Temple and Schur bounds for V₄ as an open chain of 4

Sites 1, 4 are V³⁺ (s = 1); sites 2, 3 are V⁴⁺ (s = 1/2). H = Σ J Sᵢ·Sⱼ over 3 bonds (model values, cm⁻¹):
J = 70 on 2–3
J = 20 on 1–2
J = 15 on 3–4
Bound E(S), the lowest energy of total spin S, and find the ground state's spin.

Bounds are rounded outwards (lower ones down, upper ones up), and the squared elements w and the terms of Schur's sum are rounded up. Errors and differences come from the printed numbers.

With S(…) summing spins, H is H₀ = 70 S₂·S₃ plus V = 20 S₁·S₂ + 15 S₃·S₄. If S(2,3) and S(1,2,3) have spins a and b, H₀ has Kambe's levels ε = 35 a(a+1) − 52.5. Piece by piece,
  20 S₁·S₂ ≥ −20×(1/2)×(1 + 1) = −20
  15 S₃·S₄ ≥ −15×(1/2)×(1 + 1) = −15
So V ≥ −20 − 15 = −35.

By Weyl, a sector's nth level is at least its nth ε − 35; ρ is this bound for n = 2. Its first Kambe state has ⟨H⟩ = η ≥ E, where each bond of V adds J × projection factors × the dot product of the groups it joins. V's squared elements w to other states follow from 6j symbols, and only nonzero ones are listed. Temple gives E ≥ η − Σw/(ρ − η) if η < ρ. The Schur complement gives E ≥ L if L < ρ and Σ w/(ε − 35 − L) ≤ η − L.

S = 1, 4 multiplets: (a, b) = (0, 1) at ε = −52.5, (1, 0) at 17.5, (1, 1) at 17.5, (1, 2) at 17.5.
  η = −52.5 + 0 + 0 = −52.5, and ρ = −17.5.
  To (1, 0) at 17.5: w = 15²×1/6 = 37.5
  To (1, 1) at 17.5: w = (2×20 + 15)²×1/8 < 378.2
  To (1, 2) at 17.5: w = 15²×5/24 = 46.875
  Temple: E ≥ −52.5 − 462.575/35 ≥ −65.72.
  Schur: L = −62.73 works, as 37.5/45.23 + 378.2/45.23 + 46.875/45.23 ≤ 0.83 + 8.362 + 1.037 = 10.229 ≤ 10.23.

S = 0, 2 multiplets: (a, b) = (0, 1) at ε = −52.5, (1, 1) at 17.5.
  η = −52.5 + 0 + 0 = −52.5, and ρ = −17.5.
  To (1, 1) at 17.5: w = (20 + 15)²×1/2 = 612.5
  Temple: E ≥ −52.5 − 612.5/35 ≥ −70.00.
  Schur: L = −65.32 works, as 612.5/47.82 ≤ 12.809 ≤ 12.82.

S = 2, 3 multiplets: (a, b) = (0, 1) at ε = −52.5, (1, 1) at 17.5, (1, 2) at 17.5.
  η = −52.5 + 0 + 0 = −52.5, and ρ = −17.5.
  To (1, 1) at 17.5: w = (2×20 − 15)²×1/8 = 78.125
  To (1, 2) at 17.5: w = 15²×3/8 = 84.375
  Temple: E ≥ −52.5 − 162.5/35 ≥ −57.15.
  Schur: L = −56.66 works, as 78.125/39.16 + 84.375/39.16 ≤ 1.996 + 2.155 = 4.151 ≤ 4.16.

Diagonalization certifies −60.143 ≤ E(1) ≤ −60.142. Errors from that upper end, relative to η − E ≈ −52.5 + 60.142 = 7.642, with Schur and Ritz keeping the lowest Kambe states exactly:
  Weyl: ≥ −87.5 (358%)
  Temple: ≥ −65.72 (73%)
  1 state: ≥ −62.73 (34%), ≤ −52.5 (100%)
Second-order perturbation theory, −52.5 − 37.5/70 − 378.2/70 − 46.875/70 ≈ −59.11, is too high by 14% of η − E.

For other spins Weyl gives E(3) ≥ −17.5 from (1, 2). That leaves S = 0 and 1 open. With every sector diagonalized, E(0) ≤ −62.327 and any other spin has E ≥ −60.143, so 0 is lowest, by at least 2.184 cm⁻¹.